10 repelling beads joined by 14 springs

Classical beads a to j move in three dimensions. Each of the springs ab, aj, bc, bj, cd, cf, ch, de, ef, eg, ej, gh, gi, hi has the energy r²/2, and each of the 45 pairs of beads adds 1/r, r being their distance. Springs can cross. Enclose the lowest energy E₀.

Bounds are rounded outwards (lower ones down, upper ones up), the best c down, and energies in other dimensions up. Unless stated otherwise, gaps come from the printed bounds.

For any w > 0, 1/r ≥ m(w) − wr²/2 with m = (3/2)w^(1/3), and equality at w = 1/r³. Giving each pair a weight w leaves Σ m(w) plus a quadratic form in the positions, with the matrix Ω = L − L(w), where L is the springs' graph Laplacian and L(w) that of the weights. So Ω ⪰ 0 proves E₀ ≥ Σ m(w).

Equal weights. The degrees are 2, 3, 4, 2, 4, 2, 3, 3, 2, 3, and det(λ − L) = λ(λ − 2)(λ − 4)(λ² − 4λ + 2)(λ² − 8λ + 14)(λ³ − 10λ² + 28λ − 20). Its lowest nonzero root, 0.58579, must cover the eigenvalue 10w of L(w), so w = 0.05857 (rounded down) and E₀ ≥ 26.21.

Paths. There are 14, 20, 10, 1 pairs at graph distances D = 1, 2, 3, 4. Try w = c/D³. By Cauchy–Schwarz a pair's r² is at most D times the sum of r² along a shortest path, so it loads each spring there by c/D², shared equally among such paths. The loads, divided by c, are
bc ch eg ej: 1 + 5/4 + 4/9 + (1/2)/16 = 2.7257
cd cf de ef: 1 + 3/4 + 1/9 = 1.8611
bj gh: 1 + 2/4 + 1/9 = 1.6111
ab aj gi hi: 1 + 1/4 + 2/9 + (1/2)/16 = 1.5035
Loads up to 1 keep Ω ⪰ 0, so c ≈ 0.3669. The unrounded c gives m ≈ 1.0738, 0.5369, 0.3579, 0.2685 and E₀ ≥ 29.61. Testing Ω directly allows c = 0.4769, for 32.32.

Free weights. E is convex in the Gram matrix of the beads, so its minimum in 9 dimensions is easy to find, and its unrounded distances give the best w, here rounded down.
pairs | D | r | w | m | r in 3D
ab aj gi hi | 1 | 1.141 | 0.673 | 1.3145 | 1.14
bc ch eg ej | 1 | 1.567 | 0.26 | 0.9574 | 1.59
bj gh | 1 | 1.091 | 0.771 | 1.3754 | 1.10
cd cf de ef | 1 | 1.247 | 0.515 | 1.2023 | 1.22
ac ae ci ei | 2 | 2.654 | 0.0534 | 0.5649 | 2.68
bd bf dg dh dj fg fh fj | 2 | 2.140 | 0.101 | 0.6986 | 1.95
be cg cj eh | 2 | 1.994 | 0.126 | 0.7520 | 2.02
bh gj | 2 | 2.878 | 0.0419 | 0.5210 | 3.17
ce | 2 | 1.395 | 0.368 | 1.0749 | 1.42
df | 2 | 1.603 | 0.242 | 0.9348 | 1.98
ad af di fi | 3 | 2.981 | 0.0377 | 0.5030 | 2.77
ag ah bi ij | 3 | 3.868 | 0.0172 | 0.3872 | 4.20
bg hj | 3 | 3.078 | 0.0342 | 0.4869 | 3.35
ai | 4 | 4.745 | 0.00936 | 0.3161 | 5.17
Ω has the diagonal 0.428, 0.875, 1.723, 0.249, 1.723, 0.249, 0.875, 0.875, 0.428, 0.875, and exact elimination finds only the positive pivots 0.428, 0.625, 0.934, 0.09, 0.213, 0.01, 0.07, 0.01, 0.002. So E₀ ≥ 35.40. Weights of 14 digits (<0.01 s) give 35.43, and with the best of 150 descents in 3D,
35.43 ≤ E₀ ≤ 35.58.

Relative to the upper bound, the gap is 26% with equal weights, 17% with paths, 9.2% with the best c and 0.42% with free weights. The relaxed optimum spans 4 dimensions (numerically), with Σx² = 19.5, 3.24, 2.16, 1.28 along its principal axes. The trial has Σx² = 23.4, 2.22, 1.96. Of the gap, from unrounded values, 0.2% is the quadratic form Ω, and the tangents lose 99.8%, led by the rows of bd (34.6%), df (32.1%) and ag (7.9%). The best energies found in 1D (41.71) and in 2D (36.67) obey the same bound.